Ground-state bootstrap of a double well coupled to three harmonic modes

On the whole of ℝ⁴, with ħ = 1, H = ½(p_x² + p_y² + p_z² + p_w²) + V and
  V = (x² − 1)² + 0.5(y − x)² + 0.25(z − x²/4)² + 0.25(w − x²)².
Bound the ground energy E₀ on both sides.

Bounds, including derived ones, are rounded outwards (lower ones down, upper ones up). Widths and growth factors come from the printed numbers, and keep two significant digits.

Expanded, V = 1.265625x⁴ − 0.125x²z − 0.5x²w − 1.5x² − xy + 0.5y² + 0.25z² + 0.25w² + 1. The ground state is invariant under (x, y) → (−x, −y). The partial derivatives of V are
  V_x = 5.0625x³ − 0.25xz − xw − 3x − y
  V_y = −x + y
  V_z = −0.125x² + 0.5z
  V_w = −0.5x² + 0.5w
Stationarity, ⟨[H, O]⟩ = 0, gives
  O = xp_x: ⟨p_x²⟩ = (81⟨x⁴⟩ − 4⟨x²z⟩ − 16⟨x²w⟩ − 48⟨x²⟩ − 16⟨xy⟩)/16
  O = yp_y: ⟨p_y²⟩ = −⟨xy⟩ + ⟨y²⟩
  O = zp_z: ⟨p_z²⟩ = −0.125⟨x²z⟩ + 0.5⟨z²⟩
  O = wp_w: ⟨p_w²⟩ = −0.5⟨x²w⟩ + 0.5⟨w²⟩
  O = p_z: −0.125⟨x²⟩ + 0.5⟨z⟩ = 0
  O = p_w: −0.5⟨x²⟩ + 0.5⟨w⟩ = 0
So E₀ = ⟨ε⟩, with ε = 3.796875x⁴ − 0.3125x²z − 1.25x²w − 3x² − 2xy + y² + 0.5z² + 0.5w² + 1.

Every state has ⟨O†O⟩ ≥ 0, and the ground state also has ⟨O†[H, O]⟩ ≥ 0, as O cannot lower its energy. For O = ∂_x + W, with a polynomial W, these are ⟨P⟩ ≥ 0 and ⟨N⟩ ≥ 0, where
  P = xV_x + W² − W_x, N = ½V_xx − 2WV_x + 0.5|∇W|², and likewise in the other variables.

From below:
  O = ∂_x + 0.88x − 0.57y: P₁ = 5.0625x⁴ − 0.25x²z − x²w − 2.2256x² − 2.0032xy + 0.3249y² − 0.88
  O = ∂_y − 0.57x + 0.8y: P₂ = 0.3249x² − 1.912xy + 1.64y² − 0.8
  O = ∂_z + 0.69z − 0.17x²: P₃ = 0.0289x⁴ − 0.3596x²z + 0.9761z² − 0.69
  O = ∂_w + 0.69w − 0.69x²: P₄ = 0.4761x⁴ − 1.4522x²w + 0.9761w² − 0.69
  ε − 0.5P₁ − 0.5P₂ − 0.5P₃ − 0.5P₄ = 1.013125x⁴ − 0.0077x²z − 0.0239x²w − 2.04965x² − 0.0424xy + 0.01755y² + 0.01195z² + 0.01195w² + 2.53
This equals 1.42 + Σ vᵀGv, where the positive pivots of G's Gaussian elimination show that it is a sum of squares:
  v = (w, z, x², 1), G = [0.01195, 0, −0.01195, 0; 0, 0.01195, −0.00385, 0; −0.01195, −0.00385, 1.013125, −1.039825; 0, 0, −1.039825, 1.11], pivots ≈ 0.012, 0.012, 1.0, 0.029
  v = (y, x), G = [0.01755, −0.0212; −0.0212, 0.03], pivots ≈ 0.018, 0.0044
Hence E₀ ≥ 1.42.

Give weight 1 to x and weight 2 to y, z, w and each momentum. Both conditions, for all O up to a total weight, and stationarity, for products of two such O, form a semidefinite program in the moments. Its least and greatest ⟨H⟩ bound E₀, and its duals are checked exactly. The width between the bounds is relative to the zero-point energy, E₀ − min V ≈ 2.27.

constraints | free moments | lower | upper | width | seconds
⟨V⟩ with position moments only | 11 | 0 | none | — | 0.01
weight 2, without ⟨O†[H, O]⟩ ≥ 0 | 8 | 1.48 | none | — | 0.02
weight 2 (10 operators) | 8 | 1.48 | 2.51 | 0.45 | 0.04
weight 3 (18 operators) | 24 | 2.232 | 2.48 | 0.11 | 0.07
weight 4 (54 operators) | 66 | 2.27342 | 2.27393 | 2.2×10⁻⁴ | 1
weight 5 (90 operators) | 176 | 2.2735379 | 2.2735513 | 5.9×10⁻⁶ | 8

Trial states give E₀ ≤ 2.41 (Hartree product) and E₀ ≤ 2.2735463 (20 oscillator states a variable). The bootstrap's upper bound passes the first at weight 4.

With constraints left out at weight 4, each bound's distance from the opposite end of the best interval, [2.2735379, 2.2735463], grows by the factor in brackets:

restriction | lower | upper
no product of two momenta | 2.2713 (×18) | 2.319 (×120)
⟨O†O⟩ only without momenta | 1.91 (×2900) | 2.290 (×42)
⟨O†[H, O]⟩ ≥ 0 only to weight 3, stationarity kept | 2.260 (×110) | 2.47 (×500)
no O of weight 4 acts on z | 2.27329 (×2.0) | 2.2750 (×3.7)
no O of weight 4 acts on w | 2.27289 (×5.2) | 2.2777 (×11)

The same constraints bound other means. The further columns are uncertified.

mean of | certified at weight 4 | a loose optimum at weight 2, without ⟨O†[H, O]⟩ ≥ 0 | Hartree product state
z | [0.12887, 0.12910] | 0.26 | 0.11
w | [0.51550, 0.51638] | 1.04 | 0.42
x² | [0.51550, 0.51638] | 1.04 | 0.42
y² | [0.72887, 0.72987] | 1.15 | 0.50
z² | [0.72633, 0.72639] | 0.77 | 0.72
w² | [1.01482, 1.01563] | 1.79 | 0.89
xy | [0.28736, 0.28833] | 0.75 | 0 within 10⁻⁴
zw | [0.07692, 0.07714] | 0.27 | 0.045
y²w² | [0.7913, 0.7930] | not fixed | 0.44

O = 0.84x + y + 0.04xz + 0.15xw − 0.13x³ has zero mean, ⟨O[H, O]⟩ ≤ 0.796 and ⟨O²⟩ ≥ 1.5324, so E₁ − E₀ ≤ 0.520 (diagonalization gives 0.508). The variance of x is at least 0.515, so the dipole sum rule makes its polarizability at least 4 × 0.515² ≥ 1.060. The harmonic approximation min V + ½Σω, with min V ≈ 0 and ω ≈ 0.62, 0.71, 0.96, 3.36, gives 2.825, which is provably too high.